⁷⁷Sr in the p3/2–f5/2–p1/2 shell model with a Gaussian force, spin 3/2

⁷⁷Sr is modelled as ten protons and eleven neutrons outside an inert ⁵⁶Ni core, in the finite basis of the orbits 1p3/2, 0f5/2 and 1p1/2 at ε = 0, 0.8 and 1.1 MeV. They interact only through the force v exp(−r₁₂²/b²), for oscillator orbitals of length b, with v = −30, −30, 0 and 0 MeV in triplet-even, singlet-even, triplet-odd and singlet-odd states. Bound E, the lowest of the 30 levels with spin I = 3/2.

After allowing for any numerical error, bounds are rounded outwards (lower ones down, upper ones up). Gaps come from the printed numbers, and each set of other percentages is rounded to sum to 100%, counting any unlisted rest.

Diagonal elements of the interaction V, in MeV:
p3/2–p3/2, J = 0…3: −1.84, −1.15, −0.58, −1.75
p3/2–f5/2, J = 1…4: −2.13, −1.12, −0.78, −1.05 (T = 0) and 0, −0.20, −0.13, −0.82 (T = 1)
p3/2–p1/2, J = 1, 2: −1.96, −1.75 (T = 0) and 0, −1.17 (T = 1)
f5/2–f5/2, J = 0…5: −1.48, −1.16, −0.60, −0.81, −0.25, −1.70
f5/2–p1/2, J = 2, 3: −0.71, −1.47 (T = 0) and −0.71, −0.10 (T = 1)
p1/2–p1/2, J = 0, 1: −0.92, −1.40
Between J = 0 pairs in p3/2, f5/2, p1/2, V ≈ [−1.84, −0.57, −1.30; −0.57, −1.48, −0.40; −1.30, −0.40, −0.92].

Average over all determinants of protons (p3/2)⁴ (f5/2)⁶, neutrons (p3/2)⁴ (f5/2)⁶ (p1/2)¹. Pair counts times means of the unrounded V, isospin 0 then 1, are 10·(−1.5742) + 18·(−0.7945) for p3/2–p3/2, 24·(−1.1191) + 72·(−0.3873) for p3/2–f5/2, 2·(−1.8327) + 6·(−0.7309) for p3/2–p1/2, 21·(−1.3214) + 45·(−0.4505) for f5/2–f5/2 and 3·(−1.1511) + 9·(−0.3552) for f5/2–p1/2. With Σε = 10.7, this centroid, taken without regard to spin, is −136.81.

H is the sum over 210 pairs of V + (ε₁ + ε₂)/20, whose lowest eigenvalues, with their (J, T), are at least −3.030 (0, 1), −2.895 (1, 0), −2.679 (1, 0), −2.068 (2, 0) and −2.027 (3, 0). So E ≥ 210·(−3.030) ≥ −636.30. By Sasaki's bound one pair state holds at most (21 − 1)/2 = 10 pairs, so filling the multiplets gives E ≥ 30·(−3.030) + 30·(−2.895) + 30·(−2.679) + 50·(−2.068) + 70·(−2.027) ≥ −503.41.

Minimizing ⟨H⟩ over two-body density matrices that obey necessary conditions gives a lower bound. Coupled to good angular momentum, the matrix has 63 entries, with ⟨I²⟩ = 15/4 (which fixes the spin only on average) and ⟨T²⟩ ≥ 3/4. D, Q and G require ⟨O†O⟩ ≥ 0 for O = aa, a†a† and a†a, and T1 and T2 require ⟨O†O + OO†⟩ ≥ 0 for a†a†a† and a†a†a, in blocks labelled by the rank and isospin of O. Where a row's optimum clearly violates a block not yet imposed, one is named.
conditions | blocks, largest size | E ≥ | gap | violated eigenvalue | time
D | 10, 5 | −537.34 | 4703% | G(1, 0): −29 | 30 ms
DQ | 20, 5 | −147.65 | 30% | G(5, 0): −0.077 | 50 ms
DG | 22, 8 | −149.90 | 57% | Q(3, 0): −0.14 | 60 ms
DQG | 32, 8 | −147.34 | 26% | T2(1/2, 1/2): −0.028 | 70 ms
+T1 | 45, 22 | −147.34 | 26% | T2(1/2, 1/2): −0.028 | 0.2 s
+T2 | 60, 66 | −147.25 | 25% | – | 0.9 s
From above, diagonalization (109 states, 0.2 s) gives −145.15. So −147.25 ≤ E ≤ −145.15 MeV, with the lower bound from the +T2 row, whose own certificate isn't printed. Gaps to that upper bound are shares of 8.34 MeV, the trial state's gain below the centroid.

In the trial state, the DQG certificate's squares make up its gap of 2.19 MeV (Q 66%, G 34%). Of its 12 G blocks, these matter most. Listed, from unrounded values, are the lowest eigenvalue at the DQ optimum, the MeV lost if the block is dropped, its squares' value in the trial state, and the main transitions in its leading square.
block | eigenvalue | loss | value | transitions
(3, 0) | −0.06 | 0.12 | 0.48 | 33% f5/2→f5/2, 31% f5/2→p3/2, 24% p3/2→p3/2
(1, 0) | −0.01 | 0.017 | 0.21 | 89% p3/2→p3/2, 4% f5/2→p3/2
(2, 0) | −0.02 | 0.0079 | 0.04 | 42% p1/2→p3/2, 37% f5/2→p1/2, 15% p3/2→p1/2

The orbits' occupations (uncertified), and the number of pairs in the fullest J = 0 isotriplet:
optimum | p3/2 | f5/2 | p1/2 | pairs
DQ | 7.93 | 9.12 | 3.95 | 3.78
DQG | 7.95 | 9.10 | 3.95 | 3.23
+T1 | 7.95 | 9.10 | 3.95 | 3.23
+T2 | 7.96 | 9.09 | 3.95 | 3.22
diagonalization | 7.91 | 9.14 | 3.95 | 2.93

With ⟨H⟩ ≤ −145.14 (just above the upper bound) added, the last rung proves that the lowest state has, on average, 7.18 to 8.00 nucleons in p3/2, 8.99 to 10.21 in f5/2 and 3.06 to 4.00 in p1/2. So f5/2 holds at least 1.79 fewer than the 12 of simple filling.